Bounds on the energy as the distance changes: MgF at 1.73 Å (doublet), in cc-pVDZ

MgF, with its nuclei 1.73 Å apart along z. We keep 9 electrons in 26 localized ROHF/cc-pVDZ orbitals of the doublet, and freeze 12 core electrons. They are 4 filled, 1 half filled, 3 empty valence and 18 outer. We vary the distance, and find the orbitals anew at each point.

At each point H is the Hamiltonian in those orbitals, defined by its integrals rounded to doubles, and E₀ is its lowest doublet energy, in this finite basis and not the continuum. Energies are in millihartree, measured from −299.10146 hartree. Hartree–Fock means the solution that our iterations reach, which need not be the lowest. Bounds are proved, rounding errors included, and other numbers are only computed. The bounds are rounded outwards, and the windows between them come from the printed numbers. A solve can stop short of its optimum, usually by under 0.1 millihartree, so two solves of the same program can differ slightly.

A lower bound L comes from a semidefinite program that writes H − L as a sum of squares, plus terms that vanish at this electron number and spin. The P, Q and G conditions supply the squares O†O in which O is a sum of terms a_p a_q (P), of terms a†_p a†_q (Q), or of terms a†_p a_q and a constant (G). The T2′ condition supplies (C + u)†(C + u) + (C + v)(C + v)†, whose three-body parts cancel. Here C is a sum of cubic terms a†_p a_q a_r, and u and v are sums of single annihilators. The T1 condition supplies C†C + CC† with C a sum of terms a_p a_q a_r. We take the state with S_z = S, and call cubic terms doublet or quartet as they change S_z by ½ or 3/2. The quartet part of T2′ has no u or v, so it is plain T2. The dual program minimizes the energy over one- and two-electron density matrices that give the vanishing terms a zero mean and no allowed square a negative one. No real state need have these relaxed density matrices. A square's mean is a quadratic form in its coefficients, so each condition says that this form's matrix has no negative eigenvalue. To write it, we normal-order the terms with respect to Hartree–Fock, and count distinct products of spin-orbital operators as orthonormal.

In the tables of lower bounds, each row adds its own conditions to P, Q and G. T2′ there means its doublet part. Some rows restrict the index triples pqr of C, but not u and v. Occupied means filled or half filled in Hartree–Fock, and outer orbitals are the empty ones beyond the valence shells. Before the bound comes the lowest eigenvalue of the added matrix at the relaxed density matrices of P, Q and G, in thousandths. A negative eigenvalue is a violation, and any above −0.05 is shown as 0. The charge is the net charge of F, from intrinsic atomic orbitals (built on a minimal ANO-RCC basis, with the valence p shell on Mg), with each outer orbital counted on its own atom.

Upper bounds come from selected-CI trial states of up to about a million determinants. For each state we try two or more choices of orbitals and starting point, suggested by a rough solve with the whole T2′ doublet, and keep the most promising. The number in brackets after each upper bound is the state's second-order perturbation correction, which estimates how far the bound is from the truth, unless the search has missed a lower state. Where a second-order correction has too many terms to sum, we estimate it from a random sample of them. After the rough solve, each solve starts near the trial state's density matrices or from an earlier solution, so a relaxed value that hardly affects the lower bound can stay too close to the trial state's.

To gauge the correlation, we look at some of the strongest pair excitations, which move both electrons of a filled orbital i to an empty one a. Each couples to Hartree–Fock by K = (ia|ia) and lies Δ above it, so mixing in that one alone changes the energy by Δ/2 − √(Δ²/4 + K²). We also test some standard approximations, for the same H, against the bounds, and round them towards the bounds. The Hartree–Fock and coupled-cluster equations have several solutions, and we give the ones that our iterations reach. Our Hartree–Fock solution need not be the lowest, and the approximations' errors depend on it. A leading U means that the method starts from unrestricted Hartree–Fock. Such a method mixes spins, so it may describe a lower state of another spin. We seek an unrestricted Hartree–Fock solution from ten random starts, go on with the most promising, and give it wherever it converges to more than 0.1 below the restricted one. We discard a search that doesn't converge, even if it has already gone far lower.

At 1.52 Å.
Hartree–Fock gives 34.3. Our unrestricted search doesn't converge to a solution more than 0.1 lower here, so we discard it, however low it has gone.
Pair excitations: pz(F) → outer pz(F) has K = 172 and Δ = 3514, which give −8.4; px(F) → outer px(F) has K = 162 and Δ = 3448, which give −7.6.
Approximations: MP2 −168.1, CCSD −170.4, CCSD(T) −173.0.
The trial state has the natural occupations …, 1.97, 1.97, 1.00, 0.02, 0.02, … and the charge −0.62, and gives E₀ ≤ −173.4 (−0.03).
conditions | T2′ triples | lowest eigenvalue | E₀ ≥ | window | relaxed charge
P, Q and G alone | 0 | – | −208.4 | 35.0 | −0.60
T1 | – | −2.8 | −204.6 | 31.2 | −0.60
T2 quartet | – | −3.0 | −197.2 | 23.8 | −0.60
T2′ with no outer index | 512 | −1.8 | −208.3 | 34.9 | −0.60
T2′ with at most one outer index | 3968 | −6.2 | −180.5 | 7.1 | −0.61
T2′ in full | 17576 | −10.1 | −174.2 | 0.8 | −0.62
Too high: MP2 by at least 5.3, CCSD by at least 3.0 and CCSD(T) by at least 0.4.

At 1.73 Å.
Hartree–Fock gives 0.0. Our unrestricted search doesn't converge to a solution more than 0.1 lower here, so we discard it, however low it has gone.
Pair excitations: px(F) → outer px(F) has K = 167 and Δ = 3324, which give −8.4; pz(F) → outer pz(F) has K = 166 and Δ = 3544, which give −7.8.
Approximations: MP2 −206.3, CCSD −208.0, CCSD(T) −210.9.
The trial state has the natural occupations …, 1.97, 1.97, 1.00, 0.02, 0.02, … and the charge −0.62, and gives E₀ ≤ −211.5 (−0.03).
conditions | T2′ triples | lowest eigenvalue | E₀ ≥ | window | relaxed charge
P, Q and G alone | 0 | – | −247.2 | 35.7 | −0.60
T1 | – | −2.8 | −243.5 | 32.0 | −0.59
T2 quartet | – | −3.6 | −236.1 | 24.6 | −0.59
T2′ with no outer index | 512 | −1.7 | −247.2 | 35.7 | −0.60
T2′ with at most one outer index | 3968 | −6.8 | −219.0 | 7.5 | −0.61
T2′ in full | 17576 | −10.3 | −212.3 | 0.8 | −0.62
Too high: MP2 by at least 5.2, CCSD by at least 3.5 and CCSD(T) by at least 0.6.

At 1.95 Å.
Hartree–Fock gives 11.1, and unrestricted 11.0 with ⟨S²⟩ = 0.75.
Pair excitations: py(F) → outer py(F) has K = 171 and Δ = 3224, which give −9.0; pz(F) → outer pz(F) has K = 160 and Δ = 3573, which give −7.2.
Approximations: MP2 −198.1, CCSD −199.4, CCSD(T) −202.7, UMP2 −198.1, UCCSD −199.4, UCCSD(T) −202.7.
The trial state has the natural occupations …, 1.97, 1.97, 1.00, 0.03, 0.02, … and the charge −0.63, and gives E₀ ≤ −203.3 (−0.04).
conditions | T2′ triples | lowest eigenvalue | E₀ ≥ | window | relaxed charge
P, Q and G alone | 0 | – | −240.0 | 36.7 | −0.59
T1 | – | −2.6 | −236.3 | 33.0 | −0.59
T2 quartet | – | −3.7 | −229.0 | 25.7 | −0.59
T2′ with no outer index | 512 | −2.0 | −239.9 | 36.6 | −0.59
T2′ with at most one outer index | 3968 | −8.1 | −211.3 | 8.0 | −0.61
T2′ in full | 17576 | −11.1 | −204.3 | 1.0 | −0.62
Too high: MP2 by at least 5.2, CCSD by at least 3.9, CCSD(T) by at least 0.6, UMP2 by at least 5.2, UCCSD by at least 3.9 and UCCSD(T) by at least 0.6.

At 2.25 Å.
Hartree–Fock gives 48.9, and unrestricted 48.7 with ⟨S²⟩ = 0.75.
Pair excitations: px(F) → outer px(F) has K = 176 and Δ = 3129, which give −9.9; pz(F) → outer pz(F) has K = 154 and Δ = 3486, which give −6.8.
Approximations: MP2 −162.0, CCSD −163.5, CCSD(T) −167.3, UMP2 −162.2, UCCSD −163.5, UCCSD(T) −167.3.
The trial state has the natural occupations …, 1.97, 1.95, 1.00, 0.03, 0.02, … and the charge −0.62, and gives E₀ ≤ −168.1 (−0.04).
conditions | T2′ triples | lowest eigenvalue | E₀ ≥ | window | relaxed charge
P, Q and G alone | 0 | – | −206.2 | 38.1 | −0.57
T1 | – | −3.7 | −202.5 | 34.4 | −0.57
T2 quartet | – | −4.4 | −195.3 | 27.2 | −0.57
T2′ with no outer index | 512 | −2.9 | −206.1 | 38.0 | −0.57
T2′ with at most one outer index | 3968 | −10.1 | −176.7 | 8.6 | −0.60
T2′ in full | 17576 | −13.1 | −169.1 | 1.0 | −0.62
Too high: MP2 by at least 6.1, CCSD by at least 4.6, CCSD(T) by at least 0.8, UMP2 by at least 5.9, UCCSD by at least 4.6 and UCCSD(T) by at least 0.8.

At 2.65 Å.
Hartree–Fock gives 102.5, and unrestricted 101.8 with ⟨S²⟩ = 0.76.
Pair excitations: px(F) → outer px(F) has K = 180 and Δ = 3058, which give −10.6; pz(F) → outer pz(F) has K = 154 and Δ = 3291, which give −7.2.
Approximations: MP2 −108.6, CCSD −111.4, CCSD(T) −116.3, UMP2 −109.1, UCCSD −111.6, UCCSD(T) −116.3.
The trial state has the natural occupations …, 1.97, 1.93, 1.00, 0.05, 0.02, … and the charge −0.56, and gives E₀ ≤ −117.3 (−0.04).
conditions | T2′ triples | lowest eigenvalue | E₀ ≥ | window | relaxed charge
P, Q and G alone | 0 | – | −159.4 | 42.1 | −0.46
T1 | – | −8.5 | −155.1 | 37.8 | −0.47
T2 quartet | – | −7.1 | −147.6 | 30.3 | −0.48
T2′ with no outer index | 512 | −7.4 | −158.7 | 41.4 | −0.47
T2′ with at most one outer index | 3968 | −12.3 | −127.8 | 10.5 | −0.52
T2′ in full | 17576 | −14.5 | −118.8 | 1.5 | −0.55
Too high: MP2 by at least 8.7, CCSD by at least 5.9, CCSD(T) by at least 1.0, UMP2 by at least 8.2, UCCSD by at least 5.7 and UCCSD(T) by at least 1.0.

At 3.10 Å.
Hartree–Fock gives 151.9, and unrestricted 117.6 with ⟨S²⟩ = 0.88.
Pair excitations: px(F) → outer px(F) has K = 182 and Δ = 3024, which give −10.9; pz(F) → outer pz(F) has K = 155 and Δ = 3132, which give −7.7.
Approximations: MP2 −58.8, CCSD −69.5, CCSD(T) −78.9, UMP2 −47.9, UCCSD −75.9, UCCSD(T) −77.7.
The trial state has the natural occupations …, 1.97, 1.86, 1.00, 0.08, 0.03, … and the charge −0.27, and gives E₀ ≤ −79.1 (−0.03).
conditions | T2′ triples | lowest eigenvalue | E₀ ≥ | window | relaxed charge
P, Q and G alone | 0 | – | −130.2 | 51.1 | −0.19
T1 | – | −11.7 | −124.1 | 45.0 | −0.16
T2 quartet | – | −8.8 | −116.7 | 37.6 | −0.16
T2′ with no outer index | 512 | −6.8 | −129.4 | 50.3 | −0.18
T2′ with at most one outer index | 3968 | −12.3 | −94.1 | 15.0 | −0.24
T2′ in full | 17576 | −15.2 | −82.9 | 3.8 | −0.25
Too high: MP2 by at least 20.3, CCSD by at least 9.6, CCSD(T) by at least 0.2, UMP2 by at least 31.2, UCCSD by at least 3.2 and UCCSD(T) by at least 1.4.

At 3.75 Å.
Hartree–Fock gives 121.6, and unrestricted 118.1 with ⟨S²⟩ = 0.77.
Pair excitations: s(Mg) → py(Mg) has K = 56 and Δ = 283, which give −10.7; s(Mg) → pz(Mg) has K = 56 and Δ = 291, which give −10.4.
Approximations: MP2 −44.9, CCSD −67.4, CCSD(T) −68.4, UMP2 −44.6, UCCSD −67.4, UCCSD(T) −68.4.
The trial state has the natural occupations …, 1.98, 1.86, 1.00, 0.05, 0.04, … and the charge −0.02, and gives E₀ ≤ −68.6 (0.00).
conditions | T2′ triples | lowest eigenvalue | E₀ ≥ | window | relaxed charge
P, Q and G alone | 0 | – | −121.6 | 53.0 | −0.07
T1 | – | −9.3 | −116.1 | 47.5 | −0.03
T2 quartet | – | −13.1 | −109.4 | 40.8 | −0.04
T2′ with no outer index | 512 | −6.3 | −121.2 | 52.6 | −0.06
T2′ with at most one outer index | 3968 | −7.8 | −84.2 | 15.6 | −0.08
T2′ in full | 17576 | −13.6 | −74.3 | 5.7 | −0.06
Too high: MP2 by at least 23.7, CCSD by at least 1.2, CCSD(T) by at least 0.2, UMP2 by at least 24.0, UCCSD by at least 1.2 and UCCSD(T) by at least 0.2.

The best bounds put the energy relative to 1.73 Å in these intervals.
point | at least | at most
1.52 Å | 37.3 | 38.9
1.95 Å | 7.2 | 9.0
2.25 Å | 42.4 | 44.2
2.65 Å | 92.7 | 95.0
3.10 Å | 128.6 | 133.2
3.75 Å | 137.2 | 143.7
They prove that 1.73 Å is the lowest of these points.